Order of two Bloch levels at K in a hexagonal lattice with plane group p6mm

A particle in the infinite continuum has H = −∇² + V, with

V = −0.3 C₁ − 0.1 C₂
C₁ = cos x + cos y + cos(x − y)
C₂ = cos(2x − y) + cos(x − 2y) + cos(x + y)

The coordinates are the phases bᵢ·r of the cell's reciprocal basis, so ∇² = ∂x² + ∂x∂y + ∂y², with energies in units of ħ²b₁²/2m. Reciprocal vectors G = (h, j) have integer entries, and |G|² = h² + hj + j².

At Bloch vectors ±k, with k = (1/3, 1/3), sector A is even under (x, y) → (−x, −x + y), and odd under (−x + y, y). Sector B is even under (x, x − y), and odd under (−x, −x + y). Bound their lowest levels, E_A and E_B, and Δ = E_B − E_A.

Bounds are rounded outwards (lower ones down, upper ones up). Percentages, and bounds on Δ for this V, come from the printed numbers.

Term by term, V ≥ v = −(0.3×3 + 0.1×3) = −1.2.

Sector A has symmetrized waves of kinetic energy 1/3, 4/3, 7/3, …, of which seven are needed.

function | kinetic energy t | mean square
f₁ = sin(2x/3 − y/3) − sin(x/3 − 2y/3) − sin(x/3 + y/3) | 1/3 | 3/2
f₂ = sin(4x/3 − 2y/3) − sin(2x/3 − 4y/3) − sin(2x/3 + 2y/3) | 4/3 | 3/2
f₃ = sin(5x/3 − 4y/3) + sin(5x/3 − y/3) − sin(4x/3 − 5y/3) − sin(4x/3 + y/3) − sin(x/3 − 5y/3) − sin(x/3 + 4y/3) | 7/3 | 3
f₄ = sin(7x/3 − 5y/3) + sin(7x/3 − 2y/3) − sin(5x/3 − 7y/3) − sin(5x/3 + 2y/3) − sin(2x/3 − 7y/3) − sin(2x/3 + 5y/3) | 13/3 | 3
f₅ = sin(8x/3 − 4y/3) − sin(4x/3 − 8y/3) − sin(4x/3 + 4y/3) | 16/3 | 3/2
f₆ = sin(8x/3 − 7y/3) + sin(8x/3 − y/3) − sin(7x/3 − 8y/3) − sin(7x/3 + y/3) − sin(x/3 − 8y/3) − sin(x/3 + 7y/3) | 19/3 | 3
f₇ = sin(10x/3 − 5y/3) − sin(5x/3 − 10y/3) − sin(5x/3 + 5y/3) | 25/3 | 3/2

C₁f₁ = f₁ − f₂ + (1/2) f₃
C₂f₁ = −(1/2) f₂ + (1/2) f₃ − (1/2) f₄ + (1/2) f₅
Vf₁ = −0.3 f₁ + 0.35 f₂ − 0.2 f₃ + 0.05 f₄ − 0.05 f₅
C₁f₂ = −f₁ − (1/2) f₃ + (1/2) f₄
C₂f₂ = −(1/2) f₁ − (1/2) f₃ − (1/2) f₆ + (1/2) f₇
Vf₂ = 0.35 f₁ + 0.2 f₃ − 0.15 f₄ + 0.05 f₆ − 0.05 f₇

So f₁ has energy θ = 1/3 − 0.3 = 1/30, and squared couplings (after normalization) w₂ = 0.35² = 0.1225, w₃ = 0.2²×2 = 0.08, w₄ = 0.05²×2 = 0.005 and w₅ = 0.05² = 0.0025. Orthogonal to f₁ and f₂, H ≥ t + v ≥ 7/3 − 1.2 = 17/15. So E = −0.155 is a lower bound if the Schur complement of H − E on f₁ and f₂ is nonnegative. Each other function lowers that by at most the product of its couplings over t + v − E, which leaves 3/2 × [[a, b], [b, c]], with
a = 113/600 − 0.08/(773/600) − 0.005/(1973/600) − 0.0025/(2573/600) ≥ 0.1241
c = 893/600 − 0.08/(773/600) − 0.045/(1973/600) − 0.005/(3173/600) − 0.0025/(4373/600) ≥ 1.4112
|b| = |0.35 + 0.08/(773/600) + 0.015/(1973/600)| ≤ 0.4167
As a > 0 and ac ≥ b², E_A ≥ −0.155. From above, f₁ + u f₂ has energy (1/30 + 0.7 u + (4/3) u²)/(1 + u²), and u = −0.25 gives E_A ≤ −0.054.

Sector B starts at t = 1/3, 4/3, 7/3, …, of which 13 are needed.

function | t | mean square
g₁ = sin(2x/3 − y/3) + sin(x/3 + y/3) | 1/3 | 1
g₂ = sin(4x/3 − 2y/3) + sin(2x/3 + 2y/3) | 4/3 | 1
g₃ = sin(5x/3 − y/3) + sin(4x/3 + y/3) | 7/3 | 1
g₄ = sin(5x/3 − 4y/3) + sin(x/3 + 4y/3) | 7/3 | 1
g₅ = sin(4x/3 − 5y/3) − sin(x/3 − 5y/3) | 7/3 | 1
g₆ = sin(7x/3 − 2y/3) + sin(5x/3 + 2y/3) | 13/3 | 1
g₇ = sin(7x/3 − 5y/3) + sin(2x/3 + 5y/3) | 13/3 | 1
g₈ = sin(5x/3 − 7y/3) − sin(2x/3 − 7y/3) | 13/3 | 1
g₉ = sin(8x/3 − 4y/3) + sin(4x/3 + 4y/3) | 16/3 | 1
g₁₀ = sin(8x/3 − y/3) + sin(7x/3 + y/3) | 19/3 | 1
g₁₁ = sin(8x/3 − 7y/3) + sin(x/3 + 7y/3) | 19/3 | 1
g₁₂ = sin(10x/3 − 2y/3) + sin(8x/3 + 2y/3) | 28/3 | 1
g₁₃ = sin(11x/3 − 4y/3) + sin(7x/3 + 4y/3) | 31/3 | 1

C₁g₁ = −(1/2) g₁ + (1/2) g₂ + (1/2) g₃ + (1/2) g₄
C₂g₁ = −(1/2) g₂ − (1/2) g₄ + (1/2) g₅ + (1/2) g₆ + (1/2) g₈ + (1/2) g₉
Vg₁ = 0.15 g₁ − 0.1 g₂ − 0.15 g₃ − 0.1 g₄ − 0.05 g₅ − 0.05 g₆ − 0.05 g₈ − 0.05 g₉
C₁g₃ = (1/2) g₁ + (1/2) g₂ + (1/2) g₄ + (1/2) g₆ + (1/2) g₉ + (1/2) g₁₀
C₂g₃ = (1/2) g₇ + (1/2) g₁₁ + (1/2) g₁₂ + (1/2) g₁₃
Vg₃ = −0.15 g₁ − 0.15 g₂ − 0.15 g₄ − 0.15 g₆ − 0.05 g₇ − 0.15 g₉ − 0.15 g₁₀ − 0.05 g₁₁ − 0.05 g₁₂ − 0.05 g₁₃

Here θ = 1/3 + 0.15 = 29/60, and w₂ = 0.1² = 0.01, w₃ = 0.15² = 0.0225, w₄ = 0.1² = 0.01, w₅ = 0.05² = 0.0025, w₆ = 0.05² = 0.0025, w₈ = 0.05² = 0.0025 and w₉ = 0.05² = 0.0025. Keeping g₁ and g₃, with E = 0.089 below 4/3 − 1.2:
a = 1183/3000 − 0.01/(133/3000) − 0.0125/(3133/3000) − 0.005/(9133/3000) − 0.0025/(12133/3000) ≥ 0.1545
c = 6733/3000 − 0.0225/(133/3000) − 0.0225/(3133/3000) − 0.025/(9133/3000) − 0.0225/(12133/3000) − 0.025/(15133/3000) − 0.0025/(24133/3000) − 0.0025/(27133/3000) ≥ 1.6959
|b| = |−0.15 − 0.015/(133/3000) − 0.015/(3133/3000) − 0.0075/(9133/3000) − 0.0075/(12133/3000)| ≤ 0.5071
As a > 0 and ac ≥ b², E_B ≥ 0.089. From above, g₁ + u g₃ has energy (29/60 − 0.3 u + (7/3) u²)/(1 + u²), and u = 0.081 gives E_B ≤ 0.472.

So far 0.143 ≤ Δ ≤ 0.627, which already puts A lower. Now let P project on a sector's n functions of least kinetic energy, listed above or not. Ritz's upper bound ignores the rest. Schur's lower bound keeps the couplings to them, but lowers V to −1.2 among them. Aronszajn's lowers W = V + 1.2 ≥ 0 to WP(PWP)⁻¹PW, and also bounds the second level, which Temple's inequality needs.

sector | n | Ritz (upper) | Schur | Aronszajn | Temple | (upper − best lower)/splitting | time
A | 1 | 0.04 | −0.31 | −0.24 | −0.49 | 50% | 3 ms
A | 3 | −0.1070 | −0.1164 | −0.1157 | −0.1293 | 1.6% | 3 ms
A | 7 | −0.114353 | −0.114409 | −0.114407 | −0.114682 | 0.0097% | 3 ms
A | 16 | −0.11440309 | −0.11440310 | −0.11440310 | −0.11440312 | 1.8×10⁻⁶% | 3 ms
B | 1 | 0.49 | 0.10 | 0.11 | no bound | 68% | 2 ms
B | 5 | 0.4475 | 0.4415 | 0.4417 | 0.4266 | 1.0% | 3 ms
B | 12 | 0.443078 | 0.443023 | 0.443024 | 0.442595 | 0.0097% | 2 ms
B | 29 | 0.44302948 | 0.44302945 | 0.44302945 | 0.44302897 | 5.4×10⁻⁶% | 4 ms

Hence 0.55743254 ≤ Δ ≤ 0.55743258, and A is lower. Among all the levels at this k (uncertified), E_A is band 1 and E_B is shared by bands 2 and 3.

First-order perturbation theory gives Δ = 0.45. Second order gives 1/30 − 0.1225/1 − 0.08/2 − 0.005/4 − 0.0025/5 ≈ −0.131 for A, which is provably too low, by about 3.0% of |Δ|. For B it gives 29/60 − 0.01/1 − 0.035/2 − 0.005/4 − 0.0025/5 ≈ 0.454, which is provably too high, by about 2.0% of |Δ|.

By Hellmann–Feynman, ⟨C⟩ is a level's slope in that term's amplitude. The means in the converged states are uncertified, and the last column is proved.

term | mean in f₁ | in state A | in g₁ | in state B | Δ without the term
C₁ | 1 | 1.71 | −1/2 | −0.15 | [−0.000001, 0.000001]
C₂ | 0 | 0.60 | 0 | −0.11 | [0.489, 0.490]